The 5gγ level of NH⁷⁺ at R = 2 bohr

An electron in ℝ³ has H = −½Δ − 7/r_A − 1/r_B in atomic units, with A and B fixed 2 apart. In ξ = (r_A+r_B)/2 and η = (r_B−r_A)/2, 5gγ has axial angular momentum m = 4, no node in ξ and no node in η. We enclose the 5gγ eigenvalue E.

Bounds are rounded outwards (lower ones down, upper ones up). Gaps and percentages come from the printed numbers, unless stated otherwise.

At R = 0 the level is the 5g state of charge 8, at −32/25. At large R, 5gγ becomes A's n = 5 parabolic state with n₁ = 0, n₂ = 0, at −49/50. The united-atom series −32/25 + (896/61875)R² estimates −1.222, without proof.

With E = −(1/2)p², 2r_Ar_B(H−E) splits into
X = −∂(ξ²−1)∂ + 16/(ξ²−1) + p²(ξ²−1) − 16ξ on ξ > 1 and Y = −∂(1−η²)∂ + 16/(1−η²) + p²(1−η²) − 12η on |η| < 1.
Let α be X's lowest eigenvalue, and β Y's lowest. Both grow with p, and they cancel at the p of 5gγ. So any p and λ with α ≥ λ ≥ −β prove E ≥ −(1/2)p², and the reverse inequalities prove the reverse.

For a lower bound take p = 1.58 and λ = −20.9, and put ν = 16/2p = 400/79 and x = 3.16(ξ−1). Expand in Laguerre functions, f = x² e^(−x/2) Σ cₖLₖ⁽⁴⁾(x), whose squared norms go as the binomials C(k+4,4). X is the diagonal 6.32(k+5/2) − ν(ν−1) − 16, plus D†D with D = x d/dx + x/2 − 321/79, minus 25.28/(x+6.32). D†D is a sum of squares that link neighbouring k. The last term is −4 plus more squares, since f²x/(x+6.32) is the minimum of (f−d)² + xd²/6.32 over a second series d with coefficients dₖ. Dropping the squares that reach k ≥ 2 can only lower X + 20.9. It leaves a diagonal tail ≥ 8.76 and this form, exact in the proof and rounded here:
−3.874c₀² + 12.23c₁² + (2.063c₀ + 5c₁)² + 4(c₀ − d₀)² + 20(c₁ − d₁)² + 3.165(d₀ − d₁)².
Gaussian elimination, here and below on the exact form, gives the pivots 7.16 (d₀), 2.15 (c₀), 20.3 (d₁), 1.20 (c₁). Each negative one counts an eigenvalue under λ, and with no negative pivot, α ≥ −20.9.

On series Σ (2l+1)uₗPₗ⁽⁴⁾(η) of associated Legendre functions, Y − 20.9 has the form Σ C(l+4,8)[(2l+1)(l²+l−32.9)uₗ² + 12(l+5)(uₗ−uₗ₊₁)² + 2.4964(l+5)(l+6)(uₗ−uₗ₊₂)²/(2l+3)]. Dropping the squares that reach l ≥ 8 leaves a tail ≥ 39.1 and this symmetric 4×4 band matrix:
l | diagonal | to l+1 | to l+2 | pivot
4 | 12.33 | −108 | −20.43 | 12.3
5 | 1091 | −1080 | −190.1 | 145
6 | 12364 | −5940 | – | 1372
7 | 63303 | – | – | 21022
With no negative pivot, β ≥ 20.9 and E ≥ −(1/2)(1.58)² ≥ −1.249.

For an upper bound keep every square, but set the coefficients with k ≥ 2 or l ≥ 8 to zero, which can only raise α and β. At p = 1.565, λ = −21 and ν = 1600/313, X + 21 gives
−4.369c₀² + 9.456c₁² + (2.112c₀ + 5c₁)² + 5(1.112c₁)² + 4(c₀ − d₀)² + 20(c₁ − d₁)² + 3.195(d₀ − d₁)² + 19.17d₁²,
which is about −3.7 at (d₀, c₀, d₁, c₁) = (7, 14, −1, −3), so α < −21. Y − 21 gives Σ C(l+4,8)[(2l+1)(l²+l−33)uₗ² + 12(l+5)(uₗ−uₗ₊₁)² + 2.449225(l+5)(l+6)(uₗ−uₗ₊₂)²/(2l+3)], which is about −101 at (u₄, u₅, u₆, u₇) = (50, 6, 1, 0). So β < 21 and E < −1.224.

Keeping N Laguerre and L Legendre terms, and tuning p, gives these bounds on E. The spreads are the distances between the two bounds on α, and on β, at the true p.
N | L | α spread | β spread | lower | upper | gap/(−E) | time
0 | 0 | – | – | −2.38 | none | – | 6 ms
2 | 2 | 0.3 | 5 | −1.52 | −1.22 | 24% | 10 ms
2 | 4 | 0.3 | 0.02 | −1.246 | −1.231 | 1.2% | 7 ms
3 | 4 | 4×10⁻⁵ | 0.02 | −1.23675 | −1.23603 | 0.058% | 7 ms
3 | 6 | 4×10⁻⁵ | 8×10⁻⁶ | −1.2360511 | −1.2360487 | 0.00019% | 7 ms
4 | 8 | 4×10⁻⁷ | 1×10⁻⁹ | −1.236049462 | −1.236049441 | 1.7×10⁻⁶% | 7 ms
The first row, with no squares, solves 10p + 8/p − 64/p² = 12. With long cuts but one whole group of squares omitted, the bound is −1.86 without 12(1−η) (50% too low), −1.35 without p²(1−η²) (9.2% too low), −1.34 without D†D (8.4% too low) and −1.328 without the differences of the dₖ (7.4% too low). The estimate −1.222 was 1.1% too high.

Uncertified, the eigenfunctions of X and Y for 5gγ have ⟨ξ⟩ = 3.273, ⟨ξ²⟩ = 11.56, ⟨η⟩ = 0.215 and ⟨η²⟩ = 0.128. So ⟨1/r_A⟩ = (3.273 + 0.215)/(11.56 − 0.128) = 0.305, ⟨1/r_B⟩ = (3.273 − 0.215)/(11.56 − 0.128) = 0.267. Their unrounded values give ⟨−½Δ⟩ = 1.17 and, by the virial theorem, dE/dR = 0.034.

Changing B's charge at R = 2, cuts that reach a gap of 0.01% before rounding give:
Z_B | p | N | L | E
0 | 1.4 | 3 | 5 | [−0.98003, −0.97999]
0.25 | 1.4 | 3 | 5 | [−1.0419, −1.0418]
0.5 | 1.5 | 3 | 5 | [−1.1052, −1.1051]
0.75 | 1.5 | 3 | 5 | [−1.1699, −1.1698]
1 | 1.6 | 3 | 5 | [−1.2361, −1.2360]
1.25 | 1.6 | 3 | 5 | [−1.3037, −1.3036]
1.5 | 1.7 | 3 | 5 | [−1.3727, −1.3726]
The lowest m = 4 level is concave in Z_B, with slope −⟨1/r_B⟩, so the chords beside 1 prove 0.264 ≤ ⟨1/r_B⟩ ≤ 0.271.